Ising chain, with J₁, J₂, J₃ and h

An infinite chain has spins σ = ±1. The energy is the sum over i of w = J₁σᵢ₋₁σᵢ + J₂σᵢ₋₂σᵢ + J₃σᵢ₋₃σᵢ − hσᵢ. Bound the least energy per site, E₀, over all sequences, for (J₁, J₂, J₃, h) = (2, 9, 5, 1), (1, −2, 2, 5), (−4, 4, −3, 1) and (3, 3, 1, 6).

A sequence is a walk v → v′ on 8 states, the last three symbols, and w(x) is the cost of appending x. For any function u, u(v′) − u(v) telescopes, so E₀ ≥ min [w + u(v′) − u(v)] over all steps. Any cycle's mean cost is an upper bound, and the best u reaches the minimum mean cycle.

For (2, 9, 5, 1), no step is cheaper than appending + to −−−, so E₀ ≥ −2 − 9 − 5 − 1 = −17. Howard's policy iteration chooses one step p from each state, at first the cheapest. It keeps the best cycle, reroutes the states that miss it, and solves u(v) = w − (cycle mean) + u(v′) along p. The next round takes the steps of least w + u(v′). The table gives each round's p, after rerouting, and its u.

v | w(+) | w(−) | p₁ | u₁
+++ | 15 | −15 | − | −6
++− | 11 | −11 | − | 0
+−+ | −3 | 3 | + | 10
+−− | −7 | 7 | + | 2
−++ | 5 | −5 | − | 4
−+− | 1 | −1 | − | 10
−−+ | −13 | 13 | + | 0
−−− | −17 | 17 | + | −8

Round 1: repeating (−++−) gives E₀ ≤ −9. Take u = u₁. Then no excess Δ = w + u(v′) − u(v) + 9 is negative:

v | u | Δ(+) | Δ(−)
+++ | −6 | 24 | 0
++− | 0 | 30 | 0
+−+ | 10 | 0 | 12
+−− | 2 | 0 | 6
−++ | 4 | 4 | 0
−+− | 10 | 10 | 0
−−+ | 0 | 0 | 32
−−− | −8 | 0 | 26

Δ vanishes along +−− → −−+ → −++ → ++− → +−−, which repeats (++−−), so E₀ = −J₂ = −9. No other cycle ties. A cheapest fault, …(++−−) +++−− (++−−)…, pays 4 on −++ → +++. Now vary h ≥ 0 alone. As E₀ is concave, certificates at the crossings and limits (not shown) prove the whole table.

a ground state | E₀ | range
(++−−) | −9 | 0 ≤ h ≤ 5
(+++−−) | (−40 − h)/5 | 5 ≤ h ≤ 80/3
(+++−) | −h/2 | 80/3 ≤ h ≤ 32
(+) | 16 − h | h ≥ 32

For (1, −2, 2, 5), no step is cheaper than appending + to −+−, so E₀ ≥ −1 − 2 − 2 − 5 = −10.

v | w(+) | w(−) | p₁ | u₁ | p₂ | u₂
+++ | −4 | 4 | + | 0 | − | 8
++− | −6 | 6 | + | −2 | + | −1
+−+ | 0 | 0 | + | 0 | − | 0
+−− | −2 | 2 | + | −2 | + | 7
−++ | −8 | 8 | + | −4 | + | 5
−+− | −10 | 10 | + | −6 | + | −5
−−+ | −4 | 4 | + | −4 | − | 4
−−− | −6 | 6 | + | −6 | + | 3

Gaps are relative to the full range of the energy per site, from the minimum to the maximum mean cycle, 11.
Round 1: repeating (+) gives E₀ ≤ −4. The worst step, +−+ → −+−, gives E₀ ≥ −6, a gap of 18%.
Round 2: repeating (−+) gives E₀ ≤ −5. Take u = u₂. Then no excess Δ = w + u(v′) − u(v) + 5 is negative:

v | u | Δ(+) | Δ(−)
+++ | 8 | 1 | 0
++− | −1 | 0 | 19
+−+ | 0 | 10 | 0
+−− | 7 | 0 | 3
−++ | 5 | 0 | 7
−+− | −5 | 0 | 27
−−+ | 4 | 2 | 0
−−− | 3 | 0 | 11

Δ vanishes along −+− → +−+ → −+−, which repeats (+−), so E₀ = J₂ − J₁ − J₃ = −5. No other cycle ties. A cheapest fault, …(+−) +++−+− (+−)…, pays 10 on +−+ → −++. Now vary J₂ alone.

a ground state | E₀ | range
(+−) | J₂ − 3 | J₂ ≤ 1/2
(+++−) | −5/2 | 1/2 ≤ J₂ ≤ 5/6
(+++−−) | (−10 − 3J₂)/5 | 5/6 ≤ J₂ ≤ 5
(++−−) | −J₂ | J₂ ≥ 5

For (−4, 4, −3, 1), no step is cheaper than appending + to +−+, so E₀ ≥ −4 − 4 − 3 − 1 = −12.

v | w(+) | w(−) | p₁ | u₁
+++ | −4 | 4 | + | 0
++− | 4 | −4 | − | 4
+−+ | −12 | 12 | + | −2
+−− | −4 | 4 | + | 4
−++ | 2 | −2 | + | 6
−+− | 10 | −10 | − | −2
−−+ | −6 | 6 | + | 4
−−− | 2 | −2 | + | 10

Round 1: repeating (+) gives E₀ ≤ −4. Take u = u₁. Then no excess Δ = w + u(v′) − u(v) + 4 is negative:

v | u | Δ(+) | Δ(−)
+++ | 0 | 0 | 12
++− | 4 | 2 | 0
+−+ | −2 | 0 | 16
+−− | 4 | 0 | 14
−++ | 6 | 0 | 0
−+− | −2 | 14 | 0
−−+ | 4 | 0 | 4
−−− | 10 | 0 | 2

Δ vanishes along +++ → +++, which repeats (+), so E₀ = J₁ + J₂ + J₃ − h = −4. The only other such cycle, (++−−), shares no state with it, so there is no residual entropy. Now vary J₃ alone.

a ground state | E₀ | range
(+) | J₃ − 1 | J₃ ≤ −3
(++−−) | −4 | −3 ≤ J₃ ≤ 1
(+++−−) | (−17 − 3J₃)/5 | 1 ≤ J₃ ≤ 11/6
(+++−−−) | (−8 − 3J₃)/3 | J₃ ≥ 11/6

For (3, 3, 1, 6), no step is cheaper than appending + to −−−, so E₀ ≥ −3 − 3 − 1 − 6 = −13.

v | w(+) | w(−) | p₁ | u₁
+++ | 1 | −1 | − | 0
++− | −5 | 5 | + | −2
+−+ | −5 | 5 | + | 0
+−− | −11 | 11 | + | −10
−++ | −1 | 1 | + | 2
−+− | −7 | 7 | + | −4
−−+ | −7 | 7 | + | −2
−−− | −13 | 13 | + | −12

Round 1: repeating (−+++) gives E₀ ≤ −3. Take u = u₁. Then no excess Δ = w + u(v′) − u(v) + 3 is negative:

v | u | Δ(+) | Δ(−)
+++ | 0 | 4 | 0
++− | −2 | 0 | 0
+−+ | 0 | 0 | 4
+−− | −10 | 0 | 12
−++ | 2 | 0 | 0
−+− | −4 | 0 | 4
−−+ | −2 | 0 | 8
−−− | −12 | 0 | 16

Δ vanishes along ++− → +−+ → −++ → ++−, which repeats (++−), so E₀ = (3J₃ − J₁ − J₂ − h)/3 = −3. Other cycles, such as (+++−) and (++−−), have no excess either. In all, 8 steps on 6 states lie on such cycles. The largest eigenvalue of their adjacency matrix is the root 1.4253 of x⁵ − x² − 2x − 1, whose logarithm, 0.354, is the residual entropy per site. Now vary h ≥ 0 alone.

a ground state | E₀ | range
(++−−) | −3 | 0 ≤ h ≤ 6
(+++−) | −h/2 | 6 ≤ h ≤ 14
(+) | 7 − h | h ≥ 14